Bounds on the magnetization of the ionic Hubbard model on a chain with triangles, four-rings and five sites per cell at n = 1

Spin-½ electrons move on an infinite one-dimensional lattice with sites A, B, C, D and E in each cell. Each cell's bonds, with the far end's cell offset in brackets, are of four types:
  α: A–C, A–E, C–D, D–E
  β: A–D
  γ: B–C, B–E
  δ: D–A(1)
Coordination numbers are 4 for A and D, 2 for B, and 3 for C and E.

  H = −Σ_bonds t T_ij + Σ_sites [U d_i + ε n_i],

with T_ij = Σ_σ (c†_iσ c_jσ + h.c.), n_i = n_i↑ + n_i↓ and d_i = n_i↑ n_i↓. Here t = 1 and U = 8; ε = 3 on A and D; ε = −3 on B, C and E. There is n = 1 electron per site. Let m be twice the total Sᶻ per site, and e(m) the lowest energy per site at that m. How large can m be in a ground state, with and without a field term −b m?

Bounds are rounded outwards (lower ones down, upper ones up), and the lines' intercepts down; a tiny safety margin can shift even round values. Percentages come from the printed numbers, and the percentage of saturation is rounded up.

Lower bounds come from Anderson's argument. In a symmetry-averaged state equivalent terms have equal means, so one cell of H − μ Σ n_i − 2bSᶻ has the same mean as any cluster operator h with the same total coefficient for each type of term. That mean is at least the lowest level of h over all particle numbers, or the sum of these if several clusters share h. The equivalent sites are A ~ D and C ~ E. The coefficients are optimized on the sites A0 B0 C0 D0 (I) and A0 C0 D0 A1 (II), and then on D0 A1 B1 C1 D1 E1 A2, in 2 s a point. Sites are named by position, so B1 is site B of cell 1. Upper bounds are from matrix-product states of bond dimension up to 56. The gap between the two is given relative to the energy 0.5797 that the lowest trial state gains over uncorrelated sites, filled at random so as to minimize just the on-site terms. These have energy −0.6000.

At m = 1/5, with sites numbered from 1 as listed, the coefficients on four sites, at μ = 3.96 and b = 0.31, round to
  h on I = −3.11(T_13 + T_34)/2 − 0.58 T_14 − 2 T_23 + 6.86(d_1 + d_4)/2 + 8 d_2 + 14.34 d_3 − 1.22(n_1 + n_4)/2 − 6.96 n_2 − 12.48 n_3 − 0.94(Sᶻ_1 + Sᶻ_4)/2 − 0.62 Sᶻ_2 − 1.21 Sᶻ_3.
  h on II = −0.19 T_12 − 0.7 T_23 − 0.42 T_13 − T_34 + 0.97 d_1 + 6.11 d_3 + 2.06 d_4 + 1.66 d_2 − 0.26 n_1 − 0.54 n_3 + 0.1 n_4 − 1.44 n_2 − 0.07 Sᶻ_1 − 0.29 Sᶻ_3 + 0.06 Sᶻ_4 − 0.03 Sᶻ_2.
With 0, 1, 2, … electrons the lowest levels are about 0.00, −14.06, −21.35, −23.965, −23.964, −23.28, −21.00, −17.36, −12.12 on I; 0.00, −2.11, −3.48, −3.656, −3.657, −3.12, −2.30, 0.44, 6.52 on II. The proved minima give e ≥ [−23.9653 − 3.6574 + 3.96 × 5 + 0.31]/5 ≥ −1.5026. A separate certificate, not shown, has less rounded coefficients, and its own minima over all particle numbers give −1.5017.

At m = 13/15, the coefficients on four sites, at μ = 3.74 and b = 1.45, round to
  h on I = −1.25(T_13 + T_34)/2 − 0.19 T_14 − 2 T_23 + 1.96(d_1 + d_4)/2 + 8 d_2 + 7.2 d_3 − 0.03(n_1 + n_4)/2 − 6.74 n_2 − 5.81 n_3 − 1.22(Sᶻ_1 + Sᶻ_4)/2 − 2.9 Sᶻ_2 − 2.64 Sᶻ_3.
  h on II = −1.27 T_12 − 1.48 T_23 − 0.81 T_13 − T_34 + 3.17 d_1 + 7.82 d_3 + 3.05 d_4 + 8.8 d_2 − 0.12 n_1 − 0.95 n_3 − 0.38 n_4 − 7.67 n_2 − 1.55 Sᶻ_1 − 2.34 Sᶻ_3 − 0.69 Sᶻ_4 − 3.16 Sᶻ_2.
The levels are about 0.00, −9.76, −15.45, −15.959, −15.960, −15.75, −14.29, −12.82, −8.00 on I; 0.00, −9.77, −12.28, −12.995, −12.992, −11.58, −8.69, −4.04, 4.60 on II. The proved minima give e ≥ [−15.9601 − 12.9949 + 3.74 × 5 + 1.45 × 13/3]/5 ≥ −0.7944. A separate certificate with less rounded coefficients gives −0.7937.

The table's other lower bounds, including all those on 7 sites, come from separate certificates that are not shown. Unless stated otherwise, what follows uses the better lower bound in each row. Full polarization is m = 1. Each certificate holds at every m, as a line of slope b below e(m).
m | lower bound, 4 sites | lower bound, 7 sites | upper bound | gap | the better bound's line
0 | −1.5269 | −1.2236 | −1.1797 | 7.6% | −1.2236
1/5 | −1.5017 | −1.2138 | −1.1787 | 6.1% | −1.2484 + 0.173m
2/5 | −1.4011 | −1.1652 | −1.1253 | 6.9% | −1.2744 + 0.273m
3/5 | −1.1806 | −1.0873 | −1.0701 | 3.0% | −1.4101 + 0.538m
4/5 | −0.8904 | −0.8633 | −0.8425 | 3.6% | −1.9161 + 1.316m
13/15 | −0.7937 | −0.7755 | −0.7633 | 2.1% | −1.9161 + 1.316m
The fully polarized state is a single product state, with e(1) = −0.6 exactly.

Without a field, no line may lie above a trial energy at the ground state's m. Here the state with m = 0 reaches −1.1797, so m ≤ (−1.1797 + 1.2744)/0.273 ≤ 0.35. That is 35% of saturation at most. By convexity and spin reversal e(0) is the minimum, so full polarization costs at least −0.6000 + 1.1797 = 0.5797 and at most −0.6000 + 1.2236 = 0.6236 per site. To beat the state with m = 13/15, saturation needs b ≥ (−0.6000 + 0.7633)/(2/15) ≥ 1.224.

In a field, m minimizes e − bm. A line a + sm and a trial value Φ of e − bm then require a + (s − b)m ≤ Φ.
  At b = 0.3 the state with m = 3/5 reaches −1.2501, so m ≥ (−1.2501 + 1.2236)/(0 − 0.3) ≥ 0.08 and m ≤ (−1.2501 + 1.9161)/(1.316 − 0.3) ≤ 0.66.
  At b = 0.5 the state with m = 3/5 reaches −1.3701, so m ≥ (−1.3701 + 1.2744)/(0.273 − 0.5) ≥ 0.42 and m ≤ (−1.3701 + 1.9161)/(1.316 − 0.5) ≤ 0.67.
  At b = 0.8 the state with m = 3/5 reaches −1.5501, so m ≥ (−1.5501 + 1.4101)/(0.538 − 0.8) ≥ 0.53 and m ≤ (−1.5501 + 1.9161)/(1.316 − 0.8) ≤ 0.71.
  At b = 1.1 the state with m = 3/5 reaches −1.7301, so m ≥ (−1.7301 + 1.4101)/(0.538 − 1.1) ≥ 0.56 and m ≤ (−1.7301 + 1.9161)/(1.316 − 1.1) ≤ 0.87.

Convexity also brackets the field that holds a given m between chords (lower limits under 0.01 are left out):
  m = 1/5: b ≤ (−1.0701 + 1.2138)/0.4 ≤ 0.36
  m = 2/5: b ≥ (−1.1652 + 1.1787)/0.2 ≥ 0.06 and b ≤ (−1.0701 + 1.1652)/0.2 ≤ 0.48
  m = 3/5: b ≥ (−1.0873 + 1.1787)/0.4 ≥ 0.22 and b ≤ (−0.7633 + 1.0873)/(4/15) ≤ 1.22
  m = 4/5: b ≥ (−0.8633 + 1.0701)/0.2 ≥ 1.03 and b ≤ (−0.6000 + 0.8633)/0.2 ≤ 1.32
  m = 13/15: b ≥ (−0.7755 + 1.0701)/(4/15) ≥ 1.10 and b ≤ (−0.6000 + 0.7755)/(2/15) ≤ 1.32